First hole band in a continuum model of WSe₂/WS₂ at 3°

Take a moiré period of 5.0 nm and a mass of 0.43 mₑ, rounded so that a wave p = (h, j), in reciprocal vectors 60° apart, costs 187|p|² = 187(h² + hj + j²) meV. Summing over g = (1, 0), (−1, 1), (0, −1), and with illustrative couplings, one valley's holes see −42 Σ cos(g·r + 15°). K is (1/3, 1/3). With bands E₁(k) ≤ E₂(k) ≤ …, bound the first one's width W and the gap Δ = min E₂ − max E₁.

Bounds not marked as approximate are rounded outwards (lower ones down, upper ones up), scaled squared distances up and margins down. Percentages and bounds on W and Δ come from the printed numbers.

The potential is at least −121.8, so H ≥ 187|p|² − 121.8. Using that on the waves beyond a cutoff, in the Schur complement, gives a lower matrix to set against Ritz's. At Γ and ±K, combine each wave with its turns by 120°, which takes (1, 0) to (−1, 1), and by 240°, weighted by 1, ωᵐ and ω²ᵐ, with ω = exp(2πi/3). H conserves this rotation index m, and the waves with |p|² ≤ 1/3 give these small matrices:

k | m | diagonal entry | lowest level ≤ | with more waves
Γ | 0 | 0 | 0 | [−16.0, −15.9]
Γ | 1 | – | – | [162.0, 162.1]
Γ | 2 | – | – | [162.0, 162.1]
K | 0 | 187/3 − 42 cos 15° ≈ 21.76 | 21.8 | [11.8, 11.9]
K | 1 | 187/3 − 42 cos 135° ≈ 92.03 | 92.1 | [83.8, 83.9]
K | 2 | 187/3 − 42 cos 255° ≈ 73.204 | 73.3 | [69.7, 69.8]

Time reversal gives −K the levels of K, with m = 1 and 2 exchanged. In the whole zone |k| ≤ 1/√3, and one lower matrix serves for all levels below 156 if the omitted waves lie higher:

waves | omitted waves at least | upper − lower for E₁ and E₂ at the corners
13 | 187(√4 − 1/√3)² − 121.8 ≈ 257 | up to about 5.7
19 | 187(√7 − 1/√3)² − 121.8 ≈ 678 | up to about 0.042
37 | 187(√12 − 1/√3)² − 121.8 ≈ 1437 | up to about 3.6×10⁻⁵

The symmetry k → −k, the rotations and a mirror with complex conjugation leave 1/12 of the zone, a triangle with corners Γ = (0, 0), M = (1/2, 0) and K = (1/3, 1/3). Cut it into cells, and let μ ≤ E₁ be the lower matrix's least eigenvalue. For any point c, μ − 187|k − c|² is concave in k, so its least value at the corners bounds the whole cell. With rounded entries, four triangles give E₁ ≥ −16.2:

corners | μ there | c | 187 × squared distance to c | least difference
Γ, (1/4, 0), (1/12, 1/12) | −16.0, −7.0, −12.9 | (0.03, 0) | 0.2, 9.1, 2.7 | −16.2
(1/12, 1/12), (1/4, 0), (1/6, 1/6) | −12.9, −7.0, −4.2 | (1/12, 1/12) | 0, 3.9, 3.9 | −12.9
(1/6, 1/6), M, K | −4.2, 7.7, 11.8 | (0.21, 0.15) | 0.3, 11.8, 13.4 | −4.5
(1/4, 0), M, (1/6, 1/6) | −7.0, 7.7, −4.2 | (0.24, 0.02) | 0.1, 11.8, 3.1 | −7.3

From above, freeze each cell's lowest state at its centre. Its energy is convex in k, so the corners prove E₁ ≤ 20.4, as the worst cell keeps the better bound that the same test gave on a larger cell, from which it was cut:

corners | frozen state's energy there | bound kept from a larger cell
Γ, (1/4, 0), (1/6, 1/6) | −14.6, −6.4, −3.0 | –
(1/6, 1/6), (1/3, 1/12), K | −0.5, 4.0, 22.8 | 20.4 on (1/6, 1/6), M, K
(1/4, 0), M, (1/6, 1/6) | −5.7, 17.1, −2.7 | –
(1/3, 1/12), M, K | 6.5, 10.2, 18.7 | –

E₂ is bounded from below like E₁, after adding to the lower matrix a large multiple of the projector on the centre's lowest state, which has rank one. Conversely, E₁ ≤ −15.97045 at Γ, E₁ ≥ 11.86759 at K and E₂ ≤ 60.97317 at M, so Δ ≤ 49.10558 and W ≥ 27.83804. The slack is the distance to that, as a share of it. Now bisect the worst cell repeatedly, each half keeping its parent's bound if that is better. Here the corner values and distances aren't rounded.

triangles, at most | min E₁ ≥ | max E₁ ≤ | min E₂ ≥ | W ≤ | slack | time
4 | −16.2 | 20.4 | 54.6 | 36.6 | 31% | 95 ms
16 | −15.98 | 12.29 | 60.90 | 28.27 | 1.6% | 0.4 s
64 | −15.97048 | 11.86763 | 60.97314 | 27.83811 | 0.00025% | 1.2 s

So 27.83804 ≤ W ≤ 27.83811 and 49.10551 ≤ Δ ≤ 49.10558 meV. The band is isolated, with Δ/W ≥ 1.7, and has m = 0, 0 and 0 at Γ, K and −K.

As the amplitude varies from its 42 meV, these are the lowest state's m and the least margin by which it lies below the next:

amplitude | Γ | K | −K
2 | 0, by 185 | 0, by 2.4 | 0, by 2.4
6 | 0, by 181 | 0, by 7.5 | 0, by 7.5
20 | 0, by 172 | 0, by 26 | 0, by 26
60 | 0, by 180 | 0, by 84 | 0, by 84